The three lowest ³S levels of Be²⁺, with the repulsion screened at κ = 2

Two electrons move in continuous space around a fixed nucleus of charge 4. In atomic units,
H = p₁²/2 + p₂²/2 − 4/r₁ − 4/r₂ + exp(−2r₁₂)/r₁₂.
The ³S sector has L = 0, even parity and antisymmetry in the positions of 1 and 2. Its continuum starts at E∞ = −8, the 1s energy of Be³⁺. Enclose its lowest levels E₁ ≤ E₂ ≤ E₃, relative to the binding energies Bₖ = E∞ − Eₖ, taking the bound on E₄ from a homotopy.

Bounds and the final ranges are rounded outwards (lower ends down, upper ends up), but Ritz values along the path to the nearest. Gaps, shortfalls and margins come from the printed numbers, unless stated otherwise.

The start. Dropping exp(−2r₁₂)/r₁₂ leaves the hydrogenic H(0), whose lowest ³S levels are at least −10.0000 (1s2s), −8.8889 (1s3s), −8.5000 (1s4s), −8.3200 (1s5s), −8.2223 (1s6s), −8.1633 (1s7s), −8.1250 (1s8s), −8.0988 (1s9s) and −8.0800 (1s10s).

The homotopy. H(t) = H(0) + t × exp(−2r₁₂)/r₁₂ increases with t, so a lower bound on a level holds for all later t. Each step picks a t at which level j is still under the known bound ρ on level j + 1, and bounds level j by Temple's inequality, Eⱼ ≥ ⟨H⟩ − σ²/(ρ − ⟨H⟩), for a function of 101 terms with variance σ². It starts from H(0)'s level 5, and rounds each bound down:
t | known | ⟨H(t)⟩ | σ² | new
1 | E₅ ≥ −8.2223 | −8.31544 | 9.89e-6 | E₄ ≥ −8.3156
So the index falls from 5 to 4, and that level's Ritz value at t = 1 is −8.3155.

The lowest Ritz values along the path, in the homotopy's space of 101 terms:
t | E₁ | E₂ | E₃ | E₄
0 | −10.0000 | −8.8889 | −8.5000 | −8.3200
0.25 | −9.9789 | −8.8834 | −8.4977 | −8.3188
0.5 | −9.9585 | −8.8779 | −8.4955 | −8.3177
0.75 | −9.9387 | −8.8726 | −8.4933 | −8.3166
1 | −9.9194 | −8.8674 | −8.4911 | −8.3155

Temple and Lehmann. Take the bound on E₄ as ρ = −8.3156. No level lies between E₃ and ρ, so (H − E₃)(H + 8.3156) ≥ 0. Any ψ with ⟨H⟩ < −8.3156 and variance σ² then gives E₃ ≥ ⟨H⟩ − σ²/(−8.3156 − ⟨H⟩). Temple's bound uses the third Rayleigh–Ritz function, and Lehmann's the function that maximizes the right-hand side, among
ψ = P(Ω) exp(−4r₁ − 0.98r₂) + P(Ω − 2) exp(−6r₁ − 6r₂) − (1 ↔ 2),
where each P(n) is any polynomial of degree n in r₁, r₂, r₁₂ (absent for n < 0). The table gives the Ritz upper bound, that function's variance, the two lower bounds, and the gap from Lehmann to Ritz.
Ω | terms | Ritz | σ² | Temple | Lehmann | gap/B₃ | seconds
1 | 4 | −0.03 | 43.0 | – | – | – | 0.03
2 | 10 | −7.78 | 17.8 | – | – | – | 0.05
3 | 21 | −8.49108 | 9.97e-4 | −8.4968 | −8.4933 | 0.0045 | 0.1
4 | 38 | −8.49110 | 4.43e-4 | −8.4937 | −8.49177 | 0.0014 | 0.2
5 | 63 | −8.49111 | 1.06e-4 | −8.49172 | −8.49131 | 4.1e-4 | 0.6
6 | 97 | −8.491111 | 2.57e-5 | −8.49126 | −8.491156 | 9.2e-5 | 0.8
7 | 142 | −8.4911119 | 5.27e-6 | −8.491142 | −8.4911196 | 1.6e-5 | 2
8 | 199 | −8.49111196 | 8.22e-7 | −8.4911167 | −8.4911132 | 2.5e-6 | 3
Up to Ω = 2 the Ritz value exceeds −8.3156, so no lower bound is given. At Ω = 3, by the unrounded values, Lehmann gives up about 1.4e-5 in ⟨H⟩ to cut σ² from 9.97e-4 to 3.76e-4. Interval arithmetic certifies −8.4911132 ≤ E₃ ≤ −8.49111196, and the upper bound gives the scale B₃ ≈ 0.4911.

A certificate of 10 terms:
ψ = (1 − 2.777r₂ − 0.04705r₁₂ + 1.793r₂² + 0.02316r₁₂² − 0.2914r₂³ − 0.004467r₁₂³ + 0.0003859r₂r₁₂³) exp(−4r₁ − 0.98r₂) + (−0.2145r₂ − 0.345r₂²) exp(−6r₁ − 6r₂) − (1 ↔ 2)
has ⟨H⟩ ≈ −8.49108 and σ² ≈ 4.12e-4. Subtracting 4.12e-4/0.17548 gives E₃ ≥ −8.4935, which is 0.0049 B₃ short of the upper bound. Refitting without each term in turn, with unrounded coefficients, multiplies the shortfall by 74, 130, 3.3, 140, 2.0, 160, 1.4, 1.2, 2.3, 1.2.

What mattered for E₃. With the space at Ω = 6 restricted in one way at a time, the unrounded bounds lie this far from the unrounded Ritz value at Ω = 8, in units of B₃:
restriction | terms | Ritz above | Lehmann below
full space | 97 | 4.0e-7 | 8.9e-5
without exp(−6r₁ − 6r₂) | 84 | 9.1e-6 | 4.6e-4
no r₁₂ in P | 34 | 1.0e-4 | 0.0030
even powers of r₁₂ in P | 58 | 2.9e-5 | 0.0026
P linear in r₁₂ | 59 | 6.8e-6 | 0.0013
P quadratic in r₁₂ | 76 | 8.5e-7 | 2.6e-4

Level 2. The lower bound on E₃, rounded down, now serves as ρ = −8.492, with
ψ = P(Ω) exp(−4r₁ − 1.3r₂) + P(Ω − 2) exp(−6r₁ − 6r₂) − (1 ↔ 2).
Ω | terms | Ritz | σ² | Temple | Lehmann | gap/B₂ | seconds
1 | 4 | −8.10 | 19.9 | – | – | – | 0.03
2 | 10 | −8.8673 | 0.00480 | −8.881 | −8.8721 | 0.0055 | 0.05
3 | 21 | −8.86741 | 0.00216 | −8.8732 | −8.86831 | 0.0010 | 0.1
4 | 38 | −8.867427 | 2.42e-4 | −8.86808 | −8.86764 | 2.5e-4 | 0.3
5 | 63 | −8.867429 | 4.83e-5 | −8.86756 | −8.867473 | 5.1e-5 | 0.7
6 | 97 | −8.8674301 | 9.30e-6 | −8.867455 | −8.8674400 | 1.1e-5 | 1
7 | 142 | −8.86743026 | 1.61e-6 | −8.8674346 | −8.8674317 | 1.7e-6 | 3
Up to Ω = 1 the Ritz value exceeds −8.492, so no lower bound is given. At Ω = 2, by the unrounded values, Lehmann gives up about 1.3e-4 in ⟨H⟩ to cut σ² from 0.00480 to 0.00182. So −8.8674317 ≤ E₂ ≤ −8.86743026, and the upper bound gives the scale B₂ ≈ 0.8674.

A certificate of 9 terms:
ψ = (1 − 2.429r₂ − 0.07635r₁₂ + 1.044r₂² + 0.03367r₁₂² − 0.004492r₁₂³) exp(−4r₁ − 1.3r₂) + (−0.2672r₂ − 0.7127r₂² + 0.3579r₂r₁₂) exp(−6r₁ − 6r₂) − (1 ↔ 2)
has ⟨H⟩ ≈ −8.86740 and σ² ≈ 5.42e-4. Subtracting 5.42e-4/0.3754 gives E₂ ≥ −8.8689, which is 0.0017 B₂ short of the upper bound. Refitted without each term in turn, the shortfall grows by factors of 110, 540, 5.2, 720, 3.2, 2.1, 3.5, 1.8, 1.8.

Where the slack in E₂ is. By quadrature, each range of the larger distance holds these shares of the Ritz function's probability and variance:
max(r₁, r₂) | probability at Ω = 6 | σ² at Ω = 2 | σ² at Ω = 6
below 0.1 | < 0.1% | 3.1% | 1.4%
0.1 to 0.7 | 1.1% | 69.0% | 45.9%
0.7 to 3 | 29.8% | 26.3% | 43.4%
3 to 9 | 69.1% | 1.6% | 9.0%
above 9 | < 0.1% | < 0.1% | 0.3%

Level 1. The lower bound on E₂, rounded down, now serves as ρ = −8.87, with
ψ = P(Ω) exp(−4r₁ − 2.5r₂) + P(Ω − 2) exp(−6r₁ − 6r₂) − (1 ↔ 2).
Ω | terms | Ritz | σ² | Temple | Lehmann | gap/B₁ | seconds
0 | 1 | −8.2 | 48.8 | – | – | – | 0.02
1 | 4 | −9.85 | 1.58 | −11.5 | −10.15 | 0.16 | 0.02
2 | 10 | −9.9170 | 0.0673 | −9.982 | −9.9228 | 0.0030 | 0.04
3 | 21 | −9.919365 | 0.00371 | −9.9230 | −9.91955 | 9.6e-5 | 0.1
4 | 38 | −9.9194242 | 4.40e-5 | −9.919467 | −9.9194336 | 4.9e-6 | 0.3
6 | 97 | −9.919424895 | 8.16e-7 | −9.91942568 | −9.91942527 | 2.0e-7 | 1
Up to Ω = 0 the Ritz value exceeds −8.87, so no lower bound is given. At Ω = 2, by the unrounded values, Lehmann gives up about 0.0050 in ⟨H⟩ to cut σ² from 0.0673 to 0.0111. So −9.91942527 ≤ E₁ ≤ −9.919424895, and the upper bound gives the scale B₁ ≈ 1.919.

A certificate of 8 terms:
ψ = (r₂ + 0.95r₁ − 1.9r₁₂ − 17r₂² − 2.1r₁r₁₂ − 1.2r₂⁴ + 1.2r₁r₂r₁₂² − 0.92r₁r₁₂³) exp(−4r₁ − 2.5r₂) − (1 ↔ 2)
has ⟨H⟩ ≈ −9.91927 and σ² ≈ 0.00273. Subtracting 0.00273/1.04927 gives E₁ ≥ −9.9219, which is 0.0013 B₁ short of the upper bound. Refitted without each term in turn, the shortfall grows by factors of 1.3, 1.2, 2.9, 35, 1.7, 3.0, 1.6, 1.5.

Uncertified moments of three trial functions for E₁, where a cusp is the mean logarithmic slope of ψ at contact:
function | Ritz, Ω = 2 | Lehmann, Ω = 2 | Ritz, Ω = 6
⟨r₁⟩ = ⟨r₂⟩ | 0.9528 | 0.9238 | 0.9667
⟨r₁₂⟩ | 1.596 | 1.541 | 1.622
⟨1/r₁₂⟩ | 0.7295 | 0.7547 | 0.7230
cusp in r₁ (Kato's value: −4) | −3.978 | −3.998 | −4.000

What the starting level buys:
start at t = 0 | steps in t | E₄ ≥ | margin over E₃'s upper bound, in B₃
E₄ ≥ −8.32 | none | −8.32 | 0.35
E₅ ≥ −8.2223 | 1 | −8.3156 | 0.36
E₆ ≥ −8.1633 | 1, 1 | −8.3156 | 0.36
E₇ ≥ −8.125 | 1, 1, 1 | −8.3156 | 0.36
E₈ ≥ −8.0988 | 1, 1, 1, 1 | −8.3156 | 0.36
E₉ ≥ −8.08 | 1, 1, 1, 1, 1 | −8.3156 | 0.36

What follows. One unit of energy is about 27.211 eV, and the approximate values come from the lower ends. The last 2 columns show how far each lower bound falls short of the best upper one, divided by that level's scale.
k | Bₖ | ≈ Bₖ in eV | H(0) | Lehmann
1 | 1.919424895 to 1.919425270 | 52.2 | 0.042 | 2.0e-7
2 | 0.86743026 to 0.86743170 | 23.6 | 0.025 | 1.7e-6
3 | 0.49111196 to 0.49111320 | 13.4 | 0.018 | 2.5e-6
The fourth ³S level is bound by at most 0.32.